Using the spin of an open shell in a 2-RDM bound: 7 electrons in 6 orbitals of NF⁺ at 1.18 Å

NF⁺, with its nuclei 1.18 Å apart along z. We keep 7 electrons in 6 localized ROHF/cc-pVDZ orbitals of the doublet, and freeze the other 8. Filled in the mean field: 1 = s(N), 2 = σ(N–F), 3 = px(F). Half filled: 4 = px(N). Empty: 5 = πy*(N–F), 6 = σ*(N–F).

H = Σ h_pq E_pq + ½ Σ (pq|rs)(E_pq E_rs − δ_qr E_ps), where E_pq = a_p†a_q + b_p†b_q, and a and b annihilate up and down electrons. Our bounds are for this finite model, defined by these rounded integrals, with h_pq = h_qp, (pq|rs) = (qp|rs) = (rs|pq) and all others zero. All energies are in millihartree.
h11 = −4450, h22 = −5969, h33 = −4737, h44 = −4315, h55 = −4332, h66 = −4281, h12 = −242, h16 = −215, h26 = 105, h34 = −27
(11|11) = 787, (11|22) = 504, (11|33) = 378, (11|44) = 685, (11|55) = 657, (11|66) = 580, (22|22) = 1011, (22|33) = 766, (22|44) = 607, (22|55) = 608, (22|66) = 827, (33|33) = 850, (33|44) = 490, (33|55) = 487, (33|66) = 656, (44|44) = 727, (44|55) = 635, (44|66) = 633, (55|55) = 678, (55|66) = 625, (66|66) = 768
(12|12) = 15, (13|13) = 10, (14|14) = 122, (15|15) = 115, (16|16) = 62, (23|23) = 73, (24|24) = 22, (25|25) = 21, (26|26) = 213, (34|34) = 92, (35|35) = 10, (36|36) = 33, (45|45) = 32, (46|46) = 40, (56|56) = 39
(11|12) = −10, (11|16) = −69, (11|26) = 127, (11|34) = 104, (22|12) = 16, (22|16) = 92, (22|26) = −104, (22|34) = −43, (33|12) = −4, (33|16) = 72, (33|26) = −174, (33|34) = −141, (44|12) = 18, (44|16) = 9, (44|26) = 98, (44|34) = 85, (55|12) = 15, (55|16) = 11, (55|26) = 74, (55|34) = 52, (66|12) = 9, (66|16) = 47, (66|26) = −25, (66|34) = −7
(12|16) = 22, (12|26) = 28, (12|34) = 13, (13|14) = 34, (13|23) = 5, (13|24) = 10, (13|36) = 8, (13|46) = 10, (14|23) = 27, (14|24) = 24, (14|36) = 11, (14|46) = 31, (15|25) = 20, (15|56) = 29, (16|26) = −23, (16|34) = −16, (23|24) = 5, (23|36) = −30, (23|46) = 34, (24|36) = 18, (24|46) = 22, (25|56) = 16, (26|34) = 108, (35|45) = 6, (36|46) = 2

How cheaply can we narrow the window on the energy E of the lowest doublet, and how much comes from its spin alone? The variational 2-RDM (two-electron reduced density matrix) lower bound, or bootstrap, is a semidefinite program. Its unknowns are the one- and two-body moments (expectation values), and it minimizes ⟨H⟩ under conditions that the true state meets. The moments that it finds, the minimizer, need not be those of any state. They can be taken real, and averaged over spin rotations and the changes of orbitals' signs that leave H unchanged. For an open shell, averaging over rotations makes the program smaller but the bound weaker. We start with the sum rules ⟨N⟩ = 7, ⟨E_pq N⟩ = 7⟨E_pq⟩ and ⟨S²⟩ = ¾, and with ⟨O†O⟩ ≥ 0 for every O that removes two electrons (the P condition), adds two (Q) or moves one (G). Our plan from the start is to take the state with Sz = S in place of the average over rotations. In the first step we compare that with some cheap conditions, and then we set a target for the gap. At each later step we try further conditions, going on to larger ones, up to a limit, if none gains much. We shortlist them by their results, and from that list keep the cheapest that meets the target, or else the cheapest that gains at least nine tenths as much as the best.

For orbital 1, say, α1 = a1†a1, β1 = b1†b1, α1′ = 1 − α1, n1 = E11, m1 = 2 − n1, q1 = n1 − 1, S1 is its spin, and z1 and s1 project on zero and single occupation. A configuration lists the number of electrons in each orbital. The upper bound comes from a trial state, here the lowest doublet eigenvector, at −22315.66. Its main configurations, with their weights rounded down, are 222010 92.7%, 221110 3.1%, 022210 1.2%, 211111 1.0%, 220210 0.69%, 202012 0.39%. Numbers are computed in floating point unless they are called proved. Proved bounds are rounded outwards. Unproved energies and gains can be off by 1 in their last digit, as we round them so that they add up. Working uses the printed numbers, an expectation value given without working uses the unrounded moments, and a 0 may be a small number rounded.

Step 1. P, Q and G give −22328.39, which leaves a gap of 12.73. We show a few of the moments, rounded, in units of 10⁻³. We mostly pick ones that differ a lot from the trial state's, or that a test below depends on.
moment | meaning | trial state | minimizer
n4 | electrons in px(N) | 85 | 188
q5 | excess electrons in πy*(N–F) | 0 | −79
s5 | πy*(N–F) singly occupied | 1000 | 919
z3 | px(F) empty | 8 | 11
S3·S5 | spin correlation of px(F) and πy*(N–F) | −6 | −31
S4·S5 | spin correlation of px(N) and πy*(N–F) | 5 | 31
E61 | an electron from s(N) to σ*(N–F) | 37 | 32
Against the trial state, the minimizer changes the terms of H that move no electrons by +13.1. Among the others, it saves most on moving an electron from s(N) to σ*(N–F) (−7.0), then a pair from σ(N–F) to σ*(N–F) (−6.1), then a pair from s(N) to πy*(N–F) (−3.1).

In this step we search separately for inequalities that involve the total spin, and reserve up to two numbered tests for them, even if other kinds of test promise more. To find the other numbered tests, we scan thousands of simple inequalities and equations at the minimizer, and pick a few that it breaks, favouring short ones with a large estimated gain.

(1) Let T = S4 + S5, the spin of px(N) and πy*(N–F), and R = S − T. They must couple to spin ½, so T·S = ½(S² + T² − R²) is 0 if T² = 0, and otherwise has these ranges: T² = ¾, −¼ to ¾; T² = 2, −½ to 1. So 3 + T² − 5 T·S ≥ 0.
⟨T²⟩ = ⟨¾ s4 + ¾ s5 + 2 S4·S5⟩ = ¾(144) + ¾(919) + 2(31) ≈ 859
⟨T·R⟩ = ⟨S1·S4 + S2·S4 + S3·S4 + S4·S6 + S1·S5 + S2·S5 + S3·S5 + S5·S6⟩ = −3 + 3 + (−32) + (−7) + 2 + 3 + (−31) + (−5) = −70
With T·S = T² + T·R, ⟨3 + T² − 5 T·S⟩ = ⟨3 − 4 T² − 5 T·R⟩ = 3000 − 4(859) − 5(−70) = −86, which is impossible. The trial state gives 24.4. Mixing in 86/110.4 ≈ 78% of the trial state would repair it, so alone it can close at most that much of the gap.

(2) While px(F) holds one electron, the other orbitals have spin 0 or 1, to make ½ in all. Then S3·S = ½(S² + S3² − (S − S3)²) is ¾ or −¼. So S3·S ≥ −¼ s3.
⟨S3·S⟩ = ⟨¾ s3 + S1·S3 + S2·S3 + S3·S4 + S3·S5 + S3·S6⟩ = ¾(47) + 0 + (−5) + (−32) + (−31) + 3 = −29.75
⟨¼ s3 + S3·S⟩ = ¼(47) + (−29.75) = −18, which is impossible. The trial state gives 6.3. So alone it can close at most 18/24.3 ≈ 74% of the gap.

(3) X = α5 + β5 − α3′ − α6 takes integer values, so X(X − 1) ≥ 0.
⟨½X(X − 1)⟩ = ⟨α3′ + α6 − α3′α5 − α3′β5 + α3′α6 + α5β5 − α5α6 − β5α6⟩ = 34 + 15 − 31 − 10 + 5 + 1 − 11 − 14 = −11, which is impossible. The trial state gives 3.7.

Erdahl's T1 condition is ⟨O†O + OO†⟩ ≥ 0 for any sum O of products of three annihilators. The three-body terms cancel. T2 is like T1, but for products of a creator followed by two annihilators. T2′ extends T2 by letting each of its two squares add its own single annihilators, on any of the same orbitals, to O. Three sets in braces give the orbitals for each of O's three factors. We can ask that a few orbitals have a positive reduced density matrix, with only the electron numbers and spins that the other orbitals can complete. Its higher moments are new unknowns, shared with any other condition on those orbitals. Three-positivity is ⟨O†O⟩ ≥ 0 for every O with terms of degree one and three, with the three-body moments as new unknowns.
A condition's cost is its number of Lagrange multipliers: one for an equation or inequality, and r(r + 1)/2 for each spin block with r rows, which makes 2034 for P, Q and G. Its least eigenvalue is that of its matrix at the current minimizer, in the moments' units, with a row for each distinct product of operators. Its gain is the rise in the bound when we add it and solve again. A density matrix has a row for each allowed state. Higher moments are chosen to make the least eigenvalue as large as possible, even where kept conditions share them.
Instead of averaging over rotations, we can take the member |ψ⟩ of the multiplet with Sz = S. Its up and down moments are then separate unknowns, the sum rules say that N↑ − 4, N↓ − 3 and S₊ = Σ a_p†b_p annihilate it, and each block has one change in Sz instead of one spin.
To search for good orbitals for a type of condition, we estimate the gains of many choices, solve with up to three of the most promising, and list the best. Other candidates may just take the orbitals of a numbered test. In all we solve with 18 conditions, and list 11.
condition | cost | least eigenvalue | gain
(2) alone | 1 | – | 0.36
(1) alone | 1 | – | 1.07
(2) for every choice of orbitals | 6 | – | 0.94
(1) for every choice of orbitals | 15 | – | 1.07
density matrix of {3,5,6} | 104 | −0.64 | 0.47
(3) for every choice of orbitals | 120 | – | 0.38
T1 on {1,6}{1,2,5}{1,2,4,5} | 396 | −15 | 2.34
three-positivity on {1,2,6} | 1094 | −2.6 | 2.62
T2 on {1,2,5,6}†{2,5}{1,5,6} | 1200 | −13 | 3.24
T2′ on {1,5,6}†{1,2,5}{1,2,5,6} | 1602 | −13 | 3.47
P, Q and G for Sz = S | 5772 | – | 7.46
Taking Sz = S gains most in this table, but we put a low cap on the others' cost. Adding all of T1 instead would gain 5.95 at a cost of 2695. As planned, we take Sz = S from now on, and the gap falls to 5.27. We set a target of 1.

Step 2. The unit is now 10⁻⁴.
moment | meaning | trial state | minimizer
s5 | πy*(N–F) singly occupied | 10000 | 9863
m1m3 | holes in s(N) times holes in px(F) | 37 | 182
m1q5 | holes in s(N) times excess electrons in πy*(N–F) | 0 | 125
α4 − β4 | spin density of px(N) | 83 | 306
α5 − β5 | spin density of πy*(N–F) | 9970 | 9781

(4) X = α5 + β5 − α1′ takes integer values, so X(X − 1) ≥ 0.
⟨½X(X − 1)⟩ = ⟨α1′ − α1′α5 − α1′β5 + α5β5⟩ = 191 − 183 − 71 + 37 = −26, which is impossible. The trial state gives 0.

(5) In a doublet, the spins of px(F) and πy*(N–F) are correlated equally along every axis, since 3 S3z S5z − S3·S5 has spin 2, which can't couple ½ to ½.
⟨3 S3z S5z − S3·S5⟩ = ⟨−½ α3′α5 + ½ β3′α5 + ½ α3′β5 + a3†b5†b3a5 − ½ β3′β5⟩ = −½(396) + ½(256) + ½(0) + 78 − ½(60) = −22, which is impossible.

(6) An orbital that is empty or doubly occupied acts as a spin ½ (Anderson's pseudospin), which adding a pair flips. W = ¼[(n1 − 1)(n3 − 1) + (E13² + E31²)] is a product of the pseudospins of s(N) and px(F). It is ¼ or −¾ if neither is singly occupied, and otherwise 0. So W ≤ ¼(1 − s3).
⟨¼(1 − s3) − W⟩ = ⟨¼ α1′ + ¼ β1′ − ¼ α1′α3′ − ¼ β1′α3′ − ¼ α1′β3′ − ¼ β1′β3′ + ½ α3′β3′ − a3†b3†b1a1⟩ = ¼(191) + ¼(179) − ¼(23) − ¼(19) − ¼(68) − ¼(72) + ½(88) − 105 = −14, which is impossible. The trial state gives 11.9. So alone it can close at most 14/25.9 ≈ 54% of the gap.

Spin-resolved P, Q and G count only the part of O|ψ⟩ whose spin equals its Sz = M ≥ 0. With O′ = [S₊, O] and O″ = [S₊, O′], its squared norm is ⟨O†O⟩ − ⟨O′†O′⟩/(2M + 2) + ⟨O″†O″⟩/(2(2M + 2)(2M + 3)). The quadrupole sum rules say that all two-body operators of spin 2 have zero expectation in a doublet. The Brillouin conditions are ⟨[H, E_pq]⟩ = 0, which holds in any eigenstate.
We solve with 17 conditions, and list 12. From a long list like this one we also drop some at random, but never the best of all.
condition | cost | least eigenvalue | gain
(6) alone | 1 | – | 0.11
(4) alone | 1 | – | 0.20
Brillouin conditions | 15 | – | 0.00
(4) for every choice of orbitals | 30 | – | 0.20
(6) for every choice of orbitals | 30 | – | 0.11
quadrupole sum rules | 120 | – | 0.56
density matrix of {1,2,6} | 218 | – | 1.30
spin-resolved P | 786 | −18 | 0.07
spin-resolved Q | 786 | −31 | 0.34
density matrices of {1,2,4}, {1,2,6}, {1,3,4} and {1,4,5} | 872 | – | 2.19
T1 on {1,4}{3,5}{1,2,3,4,5} | 1128 | −60 | 0.82
spin-resolved G | 3294 | −35 | 1.10
Nothing comes from the Brillouin conditions, since P, Q and G are the same in any orbitals, so that no rotation of the minimizer can lower its energy. We keep the density matrices of {1,2,4}, {1,2,6}, {1,3,4} and {1,4,5}, and the gap falls to 3.08.

Step 3.
moment | meaning | trial state | minimizer
q5 | excess electrons in πy*(N–F) | 0 | −91
s5 | πy*(N–F) singly occupied | 10000 | 9887
α4 − β4 | spin density of px(N) | 83 | 217
α5 − β5 | spin density of πy*(N–F) | 9970 | 9835
E62² | a pair from σ(N–F) to σ*(N–F) | −1239 | −1346

(7) In a doublet, the spins of s(N) and σ*(N–F) are correlated equally along every axis, since 3 S1z S6z − S1·S6 has spin 2, which can't couple ½ to ½.
⟨3 S1z S6z − S1·S6⟩ = ⟨−½ α1′α6 + ½ β1′α6 + ½ α1′β6 + a1†b6†b1a6 − ½ β1′β6⟩ = −½(55) + ½(36) + ½(21) + 13 − ½(40) = −6, which is impossible.

Braces limit O to some orbitals.
We solve with 19 conditions, and list 12.
condition | cost | least eigenvalue | gain
Brillouin conditions | 15 | – | 0.00
T2 on {5,6} | 116 | −8.7 | 0.01
quadrupole sum rules | 120 | – | 0.43
density matrix of {1,2,6} | 218 | – | 0.00
density matrix of {1,5,6} | 218 | – | 0.22
T1 on {1,2,3,6} | 620 | −9.7 | 0.08
spin-resolved Q | 786 | −12 | 0.14
spin-resolved P | 786 | −1.1 | 0.00
T1 on {1,6}{2,4,6}{3,4,6} | 1212 | −18 | 0.43
T1 on {1,2,3,4,6} | 2660 | −22 | 0.94
T2′ on {1,3}†{1,3,4,6}{1,3,4,6} | 2912 | −9.6 | 0.05
spin-resolved G | 3294 | −19 | 0.56
The last addition has cut the gain of the density matrix of {1,2,6} from 1.30 to 0.00. We keep T1 on {1,2,3,4,6}, and the gap falls to 2.14.

Step 4. The unit is now 10⁻⁵.
moment | meaning | trial state | minimizer
q5 | excess electrons in πy*(N–F) | 0 | −1239
s5 | πy*(N–F) singly occupied | 100000 | 98603
α4 − β4 | spin density of px(N) | 833 | 2270
α5 − β5 | spin density of πy*(N–F) | 99699 | 98156
E62² | a pair from σ(N–F) to σ*(N–F) | −12389 | −13308
Against the trial state, the minimizer changes the terms of H that move no electrons by +4.16. Among the others, it saves most on moving a pair from σ(N–F) to σ*(N–F) (−1.96), then an electron from s(N) to σ*(N–F) (−1.34), then an electron from px(F) to px(N) (−0.73).

(8) In a doublet, the spins of s(N) and πy*(N–F) are correlated equally along every axis, since S1·S5 − 3 S1z S5z has spin 2, which can't couple ½ to ½.
⟨S1·S5 − 3 S1z S5z⟩ = ⟨½ α1′α5 − ½ β1′α5 − ½ α1′β5 − a1†b5†b1a5 + ½ β1′β5⟩ = ½(1654) − ½(1565) − ½(112) − 146 + ½(230) = −42.5, which is impossible.

We solve with 15 conditions, and list 12.
condition | cost | least eigenvalue | gain
Brillouin conditions | 15 | – | 0.00
quadrupole sum rules | 120 | – | 0.22
density matrix of {1,5,6} | 218 | – | 0.12
spin-resolved Q | 786 | −88 | 0.10
spin-resolved P | 786 | −19 | 0.01
density matrices of {1,2,3}, {1,2,5}, {1,3,5} and {1,5,6} | 872 | – | 0.12
T1 on {1,2,4,5,6} | 2660 | −35 | 0.03
spin-resolved G | 3294 | −157 | 0.42
T2 on {1,2,3,6}†{2,4,6}{1,2,4,6} | 7740 | −25 | 0.05
all of T1 | 8610 | −70 | 0.14
T2 on {1,2,4,6}†{1,2,3,4}{1,3,4,6} | 19196 | −70 | 0.45
T2 on {1,2,3,4,6} | 33350 | −121 | 1.18
We keep T2 on {1,2,3,4,6}, and the gap falls to 0.96.

That meets the target. All three spin-resolved conditions and the quadrupole sum rules, in place of our additions, would leave 3.84. Leaving out each addition in turn would lose 0.08, 0.00 and 1.18. So T1 on {1,2,3,4,6}, the costliest that the target can spare, could now be dropped, which would save 2660 and leave a gap of 0.96. For comparison, P, Q and G for Sz = S would leave 2.43 with all of T1 at a cost of 8610, or 0.14 with all of T2′ at a cost of 109632.

For the conditions that we kept, the Lagrange multipliers write H as a constant plus terms with nonnegative expectation values (a sum-of-squares certificate, too long to print). Rounding them and the trial state, checking in exact arithmetic and rounding the result outwards proves −22316.62 ≤ E ≤ −22315.65.
Evaluating the certificate in the trial state shows where the remaining gap is, rounded so as to add up: 0.08 in Q, 0.40 in G, 0.05 in the density matrices of {1,2,4}, {1,2,6}, {1,3,4} and {1,4,5}, 0.01 in T1 on {1,2,3,4,6} and 0.42 in T2 on {1,2,3,4,6}. The other condition has under 0.01.